Ground state of 22 particles with the Yukawa repulsion exp(−2r)/r on a spherical cap

22 identical classical particles lie on the part z ≥ 1/2 of the sphere ρ² + z² = 1 (ρ is the distance from the z axis). Each of the 231 pairs adds v = exp(−2r)/r, with r the straight-line distance. Enclose the lowest energy E₀ over all configurations.

Bounds, including the cost of any other n, are rounded outwards (lower ones down, upper ones up). Gaps come from the printed bounds, and shares of the gap are rounded so that they add up.

The tangent in r² at r = 1.25 gives v ≥ 0.18058 − 0.073549r² (rounded outwards). All points lie in a ball of squared radius 0.75, so Σ_pairs r² ≤ 363, and E₀ ≥ 15.0. A regular 22-gon at ρ = 0.86 has the distances 0.245, 0.485, 0.715, 0.93, 1.126, 1.3, 1.447, 1.565, 1.65, 1.702, 1.72. Unrounded, they give v = 2.504, 0.7829, 0.3353, 0.1674, 0.09332, 0.05715, 0.03826, 0.02797, 0.02233, 0.01951, 0.01864, so E₀ ≤ 89.3.

The best of 600 numerical descents (point group C3v), with its particles grouped by place on the meridian, and with distances and energies from the unrounded positions:
particles | ρ | z | azimuths φ (°) | nearest r | Σv within
1 | 0 | 1 | – | 0.535 | 0
6 | 0.516 | 0.857 | 12 72 132 192 252 312 | 0.5 to 0.52 | 5.633
15 | 0.866 | 0.5 | 0 24 48 72 96 120 144 168 192 216 240 264 288 312 336 | 0.358 | 29.400
Pairs between rows add 3.837 (1 with 2), 2.030 (1 with 3), 19.816 (2 with 3). The total, verified and rounded up, gives E₀ ≤ 60.716.

Let K(x, x′) = Σ_m K_m(s, s′) cos m(φ − φ′), s being the place on the meridian. If each K_m is a positive semidefinite form in a few functions of s, then Σ_ij K, with i = j included, is a sum of squares. Subtracting it and sharing the one-body terms among the pairs gives E₀ ≥ 231 min [v − 2K(x, x′) + W(x) + W(x′)] with W = −K(x, x)/21. With functions adapted to the trial configuration above, a semidefinite program picks K at sampled positions, and the minimum is then bounded rigorously on small cells that cover all positions. Its dual, the relaxed optimum, is a pair distribution that no configuration need have. The table gives its (uncertified) particle count and mean z in zones cut midway between the rows above. Gaps are relative to 22a|v′(a)| = 51.5, with a = 0.358 the median nearest distance.
functions for m = 0, 1, … | relaxed optimum | lower bound | gap | seconds
4 2 2 1 | 1.1 at 0.99, 0.81 at 0.9, 20.09 at 0.5 | 39.5 | 41% | 6.6
4 3 2 2 2 1 1 | 0.09 at 0.99, 5.11 at 0.9, 16.8 at 0.5 | 54.89 | 11% | 7.8
6 4 4 3 3 3 2 2 1 1 | 1 at 1, 5.93 at 0.86, 15.07 at 0.5 | 59.754 | 1.9% | 9.9
8 6 6 5 5 4 4 4 3 3 2 2 1 1 1 | 1 at 1, 6.4 at 0.85, 14.6 at 0.5 | 60.631 | 0.17% | 14
10 9 8 8 7 7 6 6 5 5 5 4 4 3 3 2 2 1 1 1 1 | 1 at 1, 6.4 at 0.85, 14.6 at 0.5 | 60.637 | 0.15% | 14

A harmonic costs nothing on a thin ring where its own sum vanishes. On the trial's largest row, the unrounded angles give Σ_ij cos m(φ − φ′) = 0, 0, 9×10⁻⁶, 0, 0, 0.01, 0, 0, 0.01, 0, 0, 0.0001, 0, 0 for m = 1 to 14. Of the best kernel's gap of 0.079 (with shares from unrounded values), 43% is the trial's Σ_ij K, led by m = 0 (41%). Passing from sampled positions to whole cells loses 24%, and the rest is pairs above the minimum.

The number n of particles with z > cos(π/4) ≈ 0.707 is 7 in the trial and 7.4 in the best kernel's relaxed optimum. Once n is fixed, pairs with two, one or no particles there can have separate minima. For n = 7 a new kernel gives 21 × 0.214758 + 105 × 0.263815 + 105 × 0.271308 ≥ 60.697. One more kernel is made for n = 0 to 6 together and one for n = 8 to 22 together (34 s in all), and each n takes the best bound from any kernel, the earlier ones included:
n | E, at least
0 to 4 | 62.914
5 | 62.193
6 | 61.413
7 | 60.697
8 | 60.761
9 | 61.231
10 to 22 | 61.714
Every ground state thus has n = 7, and any other n costs at least 0.045 more. In all, 60.697 ≤ E₀ ≤ 60.716, a gap of 0.037% against the tangent's 89%.